18 strictly correlated electrons in a super-Gaussian cloud with a dome-shaped core

In continuous three-dimensional space, 18 electrons have a density ρ that is the sum of a part ∝ (1 − r²/4)^(3/2) for r < 2, holding 6, and a part ∝ exp(−r³/125), holding 12. Pairs at distance d repel with w = 1/d. V is the least mean repulsion of any plan, a joint distribution of the 18 positions with density ρ.

Bounds on V are rounded outwards (lower ones down, upper ones up), and percentages come from the printed numbers unless stated otherwise. Each ⟨1/r⟩_k is rounded up.

A simple plan puts electron k in the k-th concentric shell of unit charge, in a random direction. By Newton's theorem it sees the inner ones as central charges, so V ≤ Σ(k − 1)⟨1/r⟩_k ≤ 1·1.15 + 2·0.934 + 3·0.806 + 4·0.712 + 5·0.631 + 6·0.533 + 7·0.395 + 8·0.326 + 9·0.286 + 10·0.258 + 11·0.236 + 12·0.218 + 13·0.202 + 14·0.187 + 15·0.173 + 16·0.157 + 17·0.134 ≤ 43.1.

Upper bounds. The mean number N(r) within r is 1, 2, … at r = 0.755, 0.982, 1.16, 1.32, 1.49, 1.70, 2.22, 2.84, 3.30, 3.70, 4.07, 4.42, 4.78, 5.16, 5.58, 6.07, 6.77. Cut ρ into 1800 thin shells of equal weight, deal them into 100 equally likely configurations, optimize each one's angles and rotate it at random. Placing electrons at N(r) = t, 1 + t, 2 + t, … for 0 < t < 1 gives V ≤ 38.003, the zigzag t, 2 − t, 2 + t, 4 − t, 4 + t, … gives 37.944, and annealing the deal gives 37.931 (10 s).

Lower bounds. Suppose w ≥ g = u(r) + u(r′) + Σ_{l≤L} K_l(r, r′) P_l(cos θ) at all radii and mutual angles θ, where each kernel K_l is positive semidefinite. Summed over all pairs and self-pairs, its term is a sum of squared multipole moments, which average at least those of ρ (zero for l > 0). So V ≥ 17∫ρu + ½∬ρρK₀ − ½Σ∫ρK_l(r, r). A semidefinite program finds g in 20 radial splines, and interval arithmetic checks it everywhere, lowering it slightly where needed. Gaps to the best plan are relative to its repulsion:
L | unknowns | V ≥ | gap | time | g at r = r′ = 3.3
0 | 210 | 28.843 | 24% | 5 s | 0.151
1 | 420 | 36.318 | 4.3% | 8 s | 0.213 + 0.091 cos θ
2 | 630 | 37.514 | 1.1% | 10 s | 0.232 + 0.119 cos θ + 0.038 P₂
3 | 840 | 37.844 | 0.23% | 12 s | 0.243 + 0.138 cos θ + 0.060 P₂ + 0.018 P₃
4 | 1050 | 37.865 | 0.17% | 15 s | 0.246 + 0.144 cos θ + 0.069 P₂ + 0.024 P₃ + 0.005 P₄
6 | 1470 | 37.866 | 0.17% | 20 s | 0.246 + 0.144 cos θ + 0.068 P₂ + 0.024 P₃ + 0.004 P₄
Terms of g under 0.0005 in size are left out.

So 37.866 ≤ V ≤ 37.931. What follows is uncertified. In the best plan, multipole fluctuations account for 5% of the unrounded gap (l = 2), 7% (l = 3) and 5% (l = 4). The rest is any other l, w − g on the plan's pairs, and discretization.

The bound's derivative approximates the Kantorovich potential v = δV/δρ; a trap −v would balance the repulsion. The last three columns are averages over the best plan, for an electron at r and for the count within r:
r | N(r) | ρ | v − v(8) | r² × outward force | distance to nearest neighbour | count's variance
0.43 | 0.20 | 0.59 | 5.44 | 0.17 | 1.4 | 0.2
0.63 | 0.60 | 0.54 | 5.22 | 0.49 | 1.4 | 0.2
1.1 | 2.65 | 0.38 | 4.54 | 1.85 | 1.4 | 0.6
1.4 | 4.46 | 0.24 | 4.08 | 2.95 | 1.4 | 0.2
1.7 | 6.02 | 0.11 | 3.64 | 4.01 | 1.6 | 0.5
2.9 | 8.13 | 0.019 | 2.32 | 7.38 | 2.4 | 0.1
3.7 | 10.00 | 0.015 | 1.71 | 9.17 | 2.9 | 0.8
4.4 | 11.93 | 0.012 | 1.29 | 10.52 | 3.6 | 0.3
5 | 13.59 | 0.0084 | 0.992 | 11.62 | 4.1 | 0.6
5.8 | 15.48 | 0.0048 | 0.656 | 12.80 | 4.3 | 0.6
7.2 | 17.39 | 0.0012 | 0.202 | 14.31 | 5.2 | 0.3
8 | 17.80 | 0.00038 | 0 | 14.84 | 5.7 | 0.2

How closely the rounded series for g follow w at r = r′ = 3.3:
θ | w | L = 1 | L = 2 | L = 4 | L = 6
15° | 1.161 | 0.301 | 0.381 | 0.470 | 0.468
30° | 0.585 | 0.292 | 0.359 | 0.422 | 0.421
45° | 0.396 | 0.277 | 0.326 | 0.359 | 0.359
60° | 0.303 | 0.259 | 0.287 | 0.297 | 0.298
75° | 0.249 | 0.237 | 0.248 | 0.248 | 0.248
90° | 0.214 | 0.213 | 0.213 | 0.213 | 0.214
105° | 0.191 | 0.189 | 0.186 | 0.190 | 0.190
120° | 0.175 | 0.168 | 0.168 | 0.174 | 0.175
150° | 0.157 | 0.134 | 0.153 | 0.157 | 0.156
180° | 0.152 | 0.122 | 0.151 | 0.152 | 0.150

Each program's dual is a relaxed pair distribution. In any plan 18 + 2⟨Σ_{i<j} P_l(cos θ)⟩ is a mean square, but these distributions need to keep it nonnegative only for l ≤ L:
l | L = 1 | L = 2 | L = 4 | L = 6 | plan
1 | 0.1 | 0.1 | 0.1 | 0.1 | 0.2
2 | −129 | 0.3 | 0.9 | 1.0 | 1.0
3 | 43 | −117 | 0.4 | 0.4 | 0.7
4 | 120 | 124 | 14 | 14 | 16
5 | −11 | 2.4 | 20 | 21 | 21
6 | −56 | 88 | 53 | 56 | 47